Relaxation rate of a kinetically constrained spin chain

In equilibrium the sites of an infinite chain independently hold 0 or 1, with probabilities 1/3 and 2/3. Site i is redrawn at rate 1 in the surroundings 0·01, 0·11, 1·10, 1·11 and at rate 2 in the surroundings 0·10 (the dot is site i), and is frozen otherwise. Bound the generator's gap Δ.

All bounds are rounded outwards (lower ones down, upper ones up). The percentage width comes from the printed bounds, as does the percentage after “at least”, which is rounded down.

Minus the generator is H = Σhᵢ, where hᵢ = g(1 − average over site i), and the rate g depends on the context, which is written with a dot for that site. A site with 11 on its right is always mobile, so that string can spread to free any site, and only constants are invariant.

On 2 free sites (in parentheses) between fixed ones, the nonzero blocks of H are
0(00,01,11)01: [[2,−2,0], [−1,5,−4], [0,−2,2]]/3, eigenvalues 0, 2/3, 7/3
0(00,01,10,11)10: [[6,−4,−2,0], [−2,4,0,−2], [−1,0,3,−2], [0,−1,−1,2]]/3, characteristic polynomial x(x − 1)(3x² − 12x + 10), eigenvalues 0, 1, (6 − √6)/3, (6 + √6)/3
0(00,01,10,11)11: [[4,−2,−2,0], [−1,3,0,−2], [−1,0,3,−2], [0,−1,−1,2]]/3, eigenvalues 0, 1 (×2), 2
0(01,11)00: [[4,−4], [−2,2]]/3, eigenvalues 0, 2
1(00,01,11)01: [[2,−2,0], [−1,3,−2], [0,−1,1]]/3, characteristic polynomial x(9x² − 18x + 7), eigenvalues 0, (3 − √2)/3, (3 + √2)/3
1(00,01,10,11)10: [[4,−4,0,0], [−2,4,0,−2], [0,0,2,−2], [0,−1,−1,2]]/3, characteristic polynomial x(9x³ − 36x² + 40x − 12), eigenvalues 0, 0.489, 1.16, 2.35
1(00,01,10,11)11: [[2,−2,0,0], [−1,3,0,−2], [0,0,2,−2], [0,−1,−1,2]]/3, characteristic polynomial x(x − 1)(3x² − 6x + 2), eigenvalues 0, (3 − √3)/3, 1, (3 + √3)/3
1(01,11)00: [[2,−2], [−1,1]]/3, eigenvalues 0, 1

On 3 free sites, the slowest blocks of H are
1(000,001,011,100,101,111)01: [[2,−2,0,0,0,0], [−1,5,−4,0,0,0], [0,−2,4,0,0,−2], [0,0,0,2,−2,0], [0,0,0,−1,3,−2], [0,0,−1,0,−1,2]]/3, characteristic polynomial x(x − 1)(81x⁴ − 405x³ + 630x² − 342x + 56), eigenvalues 0, 0.297, 0.586, 1, 1.54, …
1(000,001,010,011,100,101,110,111)11: [[4,−2,−2,0,0,0,0,0], [−1,3,0,−2,0,0,0,0], [−1,0,5,−2,0,0,−2,0], [0,−1,−1,4,0,0,0,−2], [0,0,0,0,2,−2,0,0], [0,0,0,0,−1,3,0,−2], [0,0,−1,0,0,0,3,−2], [0,0,0,−1,0,−1,−1,3]]/3, characteristic polynomial x(x − 1)(3x − 4)(27x⁵ − 180x⁴ + 438x³ − 474x² + 219x − 34), eigenvalues 0, 0.317, 0.609, 1, 4/3, …

A short certificate, checked exactly, is M = 0.22{h₁,h₂} + 0.37{h₂,h₃} + 0.41{h₃,h₄} + 0.35{h₁,h₃} + 0.65{h₂,h₄} + {h₁,h₄} + ΣᵢΣ_P aᵢ(P) g(P) Pᵢ ≥ 0, where h = Σg(P) P, with one projector P for each context:
context | g | a₁, a₂, a₃, a₄ | g − Σa
0·01 | 1 | 0.25, 0.32, −0.08, 0.35 | 0.16
0·10 | 2 | 0.2, 0.42, 0.7, 0.52 | 0.16
0·11 | 1 | −0.08, 0.2, 0.4, 0.32 | 0.16
1·10 | 1 | 0.3, 0.2, 0.2, 0.14 | 0.16
1·11 | 1 | 0.11, 0.3, 0.38, 0.05 | 0.16
The anticommutators have total weight 1 at each distance up to 3, as in H², and farther terms commute and have products ≥ 0. So the translates of M add up to at most H² − 0.16H, and Δ ≥ 0.16.

Upper bounds. A test function Σₓe^(ikx)uₓ gives Δ ≤ f/S, its Dirichlet form over its variance, per site. Below, [w] is 1 where the string w occurs and 0 elsewhere. For u = [10] at k = π, f sums probability × rate × |change|² over one direction of each move that contributes: 0(1→0)01 4/81 × 1/3 × 1; 1(1→0)1 8/27 × 1/3 × 1. S is the Fourier sum of the covariances at all distances, and both come from unrounded values. The best few distinct bounds from each length of string, with k the best multiple of π/2 or π/3 for each u:
u | mean | covariance at distance 0, 1, … | k | S | f | Δ ≤
[0] | 1/3 | 2/9 | 0 | 2/9 | 44/243 | 22/27
[00] | 1/9 | 8/81, 2/81 | 0 | 4/27 | 32/243 | 8/9
[10] | 2/9 | 14/81, −4/81 | π | 22/81 | 28/243 | 14/33
[100] | 2/27 | 50/729, −4/729, −4/729 | π/2 | 58/729 | 40/729 | 20/29
[110] | 4/27 | 92/729, −16/729, −16/729 | π | 92/729 | 64/729 | 16/23
[0000] | 1/81 | 80/6561, 26/6561, 8/6561, 2/6561 | 0 | 152/6561 | 40/2187 | 15/19
[00000] | 1/243 | 242/59049, 80/59049, 26/59049, 8/59049, … | 0 | 158/19683 | 40/6561 | 60/79
[000000] | 1/729 | 0.00137, 0.000455, 80/531441, 26/531441, … | 0 | 1444/531441 | 40/19683 | 270/361
Optimizing u on 2, 3, 7, 9 sites (2, 4, 64, 256 parameters, 0.2 s) gives Δ ≤ 0.395, 0.284, 0.2646, 0.26389 at k = π.

Lower bounds. Let εₘ be the least nonzero level of m consecutive terms with the worst fixed boundary. Terms more than 2 apart commute, so their products are ≥ 0, and ‖h‖ ≤ 2. Squaring the block and adding its translates, as Knabe did, then gives Δ ≥ (mεₘ − 2² × 2)/(m − 2), which no length below makes positive. More flexibly, a semidefinite program makes Σᵢⱼhᵢhⱼ/(m − |i − j|) − γΣhᵢ/m + Y⊗1 − 1⊗Y ≥ 0 on the block, where Y acts on the excited states of m − 1 terms, within each class of strings that they connect. Over all translates Y cancels and only distant products are missing, so H² ≥ γH and Δ ≥ γ.
m | largest matrix | εₘ ≥ | that boundary | unknowns in Y | γ | seconds
3 | 8 | 0.2972 | 1…01 | 32 | 0.172 | 0.04
4 | 16 | 0.2519 | 1…01 | 158 | 0.249 | 0.07
5 | 32 | 0.2486 | 1…01 | 694 | 0.2606 | 0.2
6 | 64 | 0.2504 | 1…01 | 2902 | 0.26304 | 6
7 | 128 | 0.2516 | 1…01 | – | not run | 0.06
8 | 256 | 0.2523 | 1…01 | – | not run | 0.2

What mattered at m = 5. Each version of that inequality is limited by a worst block state (uncertified), whose products at distance 0, 1, … add up to about the best γ, in units of its energy. With Y = 0 it has 4, 13, 44, 20, 19% of its energy on successive terms, whereas Y forces equal shares.
version | % of its energy in the leading contexts | products by distance | γ
Y = 0 | 0·01: 32, 1·11: 32, 0·10: 15, 0·11: 13, the rest: 8 | 1.1467, −0.8516, −0.2977, 0.0057, 0.0035 | 0.00664
no products beyond distance 2 | 1·11: 45, 0·01: 20, 0·11: 18, 0·10: 9, the rest: 8 | 1.086, −0.676, −0.189 | 0.221
full | 1·11: 54, 0·11: 15, 0·01: 12, 1·10: 11, the rest: 8 | 1.078, −0.769, −0.063, 0.013, 0.002 | 0.2606

So 0.26304 ≤ Δ ≤ 0.26389, a width of 0.32% of the upper bound. The level ε₈ ≤ 0.2524, with 1, 4, 8, 14, 22, 30, 11, 10% of its energy on successive terms, lies at least 4.0% below Δ: the ends put it inside the bulk gap.